Is Seidl's plan optimal for three electrons with a softened Coulomb repulsion?

On a continuous line, the unit cells from x = 0 to 6 have constant densities ρ = A 0.1, B 0.45, C 0.95, D 0.95, E 0.45, F 0.1. Pairs at distance d repel with w = 1/√(d² + 4). V is the least mean repulsion of any plan, a joint distribution of the 3 positions with density ρ.

Bounds on V are rounded outwards (lower ones down, upper ones up), and percentages come from the printed numbers. Numbers after “at least” are rounded down, and those after “within” up, as is the constant κ.

With ∫xρ = 9 and ∫x²ρ = 31.00, the mean d² of a pair is at most (31.00 − 81/3) = 4.00, which would need a fixed centre of mass. As w is falling and convex in d², V ≥ 1.060.

The running totals of ρ are 0.1, 0.55, 1.5, 2.45, 2.9, 3. Seidl's plan puts particles where they reach t, t + 1 and t + 2, for t uniform in (0, 1), moving linearly through
t | positions | repulsion, at the unrounded positions
0 | 0, 2.47, 3.53 | 1.003
0.1 | 1, 2.58, 3.63 | 1.137
0.45 | 1.78, 2.95, 4 | 1.209
0.5 | 1.89, 3, 4.11 | 1.209
0.55 | 2, 3.05, 4.22 | 1.209
0.9 | 2.37, 3.42, 5 | 1.137
1 | 2.47, 3.53, 6 | 1.003
Integrating over t gives V ≤ 1.155254. The plan would be optimal if w were convex in d, but w is concave below d ≈ 1.41. The tangent at d = 2.55 stays under w down to 0, and using it on that stretch makes w convex and gives V ≥ 1.119567. The two differ because neighbours come within 1.06.

A plan on cell centres becomes a continuous one, with the same distances, when all particles slide together across their cells. This one gives V ≤ 1.164:
probability | cells | d | repulsion, rounded
0.1 | ADD | 3, 3, 0 | 0.2774 + 0.2774 + 0.5000 = 1.0548
0.05 | BCE | 1, 3, 2 | 0.4472 + 0.2774 + 0.3536 = 1.0782
0.35 | BDD | 2, 2, 0 | 0.3536 + 0.3536 + 0.5000 = 1.2072
0.05 | BDE | 2, 3, 1 | 0.3536 + 0.2774 + 0.4472 = 1.0782
0.35 | CCE | 0, 2, 2 | 0.5000 + 0.3536 + 0.3536 = 1.2072
0.1 | CCF | 0, 3, 3 | 0.5000 + 0.2774 + 0.2774 = 1.0548

For a lower bound, take any plan and round each coordinate up or down at random, independently and without bias, to a mesh of spacing h. That adds a variance of h²/6 on average, so if w″ ≤ κ the repulsion rises by at most κh²/6 for each pair, or κh²/2 in all. Here w″ peaks at d² = 6, and κ = 0.0253 suffices. Whatever the plan, each cell's weight goes equally to its ends, giving node occupations m. So for any potential u on the nodes, the rounded plan costs at least the mesh bound, Σmu + min(repulsion − Σu), minimized over all their configurations. For h = 1, with an optimal u rounded:
x = 0, 1, 2, 3, 4, 5, 6: m = 0.05, 0.275, 0.7, 0.95, 0.7, 0.275, 0.05; u = 0, 0.13, 0.3, 0.341, 0.3, 0.13, 0
Rounded down, Σmu is 0.8154 and the minimum is 0.3069, with particles at 2, 3 and 4.

Finer meshes, with upper bounds from sliding plans across cells of side h (the best of which stands for V in gap/V), give
h | nodes | mesh bound | κh²/2, rounded up | V ≥ | V ≤ | gap/V | time
1 | 7 | 1.122 | 0.013 | 1.109 | 1.164 | 4.8% | 0.02 s
1/2 | 13 | 1.1412 | 0.0032 | 1.1380 | 1.1503 | 1.1% | 0.01 s
1/4 | 25 | 1.1448 | 0.0008 | 1.1440 | 1.1471 | 0.27% | 0.02 s
1/8 | 49 | 1.14561 | 0.00020 | 1.14541 | 1.14619 | 0.068% | 0.04 s
1/16 | 97 | 1.145836 | 0.000050 | 1.145786 | 1.145988 | 0.018% | 0.1 s
1/32 | 193 | 1.145895 | 0.000013 | 1.145882 | 1.145932 | 0.0044% | 0.9 s

In the finest mesh plan, particles can coincide, and the centre of mass has variance 0.098, against 0.23 in Seidl's. A particle's mean distance to its nearest neighbour, by its cell, is (uncertified)
cell | A | B | C | D | E | F
Seidl's plan | 2.03 | 1.32 | 1.05 | 1.05 | 1.32 | 2.03
mesh plan | 2.44 | 1.76 | 0.54 | 0.54 | 1.76 | 2.44

The best of these bounds are 1.145882 ≤ V ≤ 1.145932, so Seidl's plan is too high by at least 0.81%. Changing the range in w = 1/√(d² + s), and taking the better of the mesh h = 1/16 and the bounds from Seidl's plan:
s | V ≥ | V ≤ | Seidl's plan | which is
0.25 | 1.9065 | 1.9066 | 1.9066 | optimal, as the tangent at d = 0.64 leaves w unchanged at all its distances
1 | 1.62565 | 1.62610 | 1.62610 | within 0.028%, but not proved optimal
9 | 0.8583 | 0.8585 | 0.8677 | too high by at least 1.0%
36 | 0.47651 | 0.47653 | 0.47921 | too high by at least 0.56%